Diffusion coefficient of crowding-limited Kawasaki dynamics of a lattice gas with nearest-neighbour attraction

Each site of an infinite chain is empty (0) or holds a particle (1). Strings of adjacent sites change at these rates:
0100 ⇌ 0010: 1 both ways
0101 ⇌ 0011: 1/2 forward, 1/10 back
1100 ⇌ 1010: 1/10 forward, 1/2 back
1101 ⇌ 1011: 1/20 both ways
The equilibrium is a Markov chain along the line, in which 1 follows 0 with probability 1/6 and 0 follows 1 with probability 1/2. Particles are conserved, so there is no gap: if nothing else is conserved, hydrodynamics predicts that a wave of small wave number k relaxes at the rate Dk². Bound the Green–Kubo coefficient D.

Bounds are rounded outwards (lower ones down, upper ones up). Percentages come from the printed bounds, and the one after “at least” is rounded down.

The density is 1/4, and the particle number's variance per site is χ = (3/16)(4/3)/(2/3) = 3/8. By the Varadhan–Spohn formula, Dχ is the infimum of ΣPc(d + δG)². The sum is over the forward moves, of probability P, rate c and particle displacement d, and δG is the change in any weighted count G of local patterns. G = 0 gives Dχ ≤ (5/96) + (1/96)(1/2) + (5/96)(1/10) + (1/96)(1/20) = 121/1920, so D ≤ 121/720.

Upper bounds. Let N count a pattern, with * for any site. Scaling one count optimally removes b²/A, where b = ΣPc·d·δG and A = ΣPc·δG². For G = N(1*11) − N(11*1), the flux Pc, in units of 1/276480, splits by (d, δG) as (1, −1): 1540, (1, 0): 13389, (1, 1): 2370, (1, 2): 125. The distinct gains from a pattern of up to 4 sites that contains no 0, alone or less its mirror image:
G | b | A | D ≤
N(1*11) | 1/512 | 541/69120 | 0.1668
N(1*11) − N(11*1) | 1/256 | 49/3072 | 0.1656

Lower bounds. Take other reversible rates a, of either sign, on the same moves, such that forward minus backward rates in a window equal h(window less its last site) − h(window less its first). Then ΣPa·δG = 0 for every G, and Cauchy–Schwarz gives Dχ ≥ (ΣPad)²/Σ(Pa²/c).
With each rule padded to 4 sites, take a = 6 for 0100→0010, 5 for 0101→0011, 1 for 1100→1010, and otherwise 0. Then h = 6[*1*] − 5[*11] + [1*1] − 5[11*] + 4[111], where brackets test a pattern. So Dχ ≥ (5/12)²/(35/12), and D ≥ 10/63.
With each rule padded to 6 sites, take a = 24 for 001000→000100, 23 for 001001→000101, 23 for 101000→100100, 22 for 101001→100101, 15 for 001010→000110, 20 for 001011→000111, 10 for 101010→100110, 15 for 101011→100111, 3 for 011000→010100, 2 for 011001→010101, 4 for 111000→110100, 3 for 111001→110101, 1 for 011011→010111, 1 for 111010→110110, 2 for 111011→110111, and otherwise 0. Then h = 24[**1**] − [**1*1] − 21[**11*] + 2[**111] + [*1**1] + 8[*1*1*] − 6[*1*11] − 21[*11**] + 14[*111*] + 4[*1111] + [1**1*] − [1*1**] − 4[1*1*1] + 4[1*111] − 6[11*1*] + 4[11*11] + 2[111**] + 4[111*1] + 4[1111*] − 8[11111]. So Dχ ≥ (229/144)²/(41.48), and D ≥ 0.1625.

Optimizing over all patterns, or all such rates, within a window:
sites | independent choices of a | D ≥ | D ≤ | seconds
2 | – | – | 0.1681 | <0.01
3 | – | – | 0.1681 | <0.01
4 | 2 | 0.1588 | 0.1656 | <0.01
5 | – | – | 0.16481 | 0.01
6 | 4 | 0.1626 | 0.16457 | 0.05
7 | – | – | 0.16448 | 0.1
8 | 10 | 0.16377 | 0.16444 | 0.9
10 | 32 | 0.16412 | – | 2

So 0.16412 ≤ D ≤ 0.16444, a width of 0.19% of the upper bound. The uncorrelated estimate G = 0 is too high by at least 2.1%.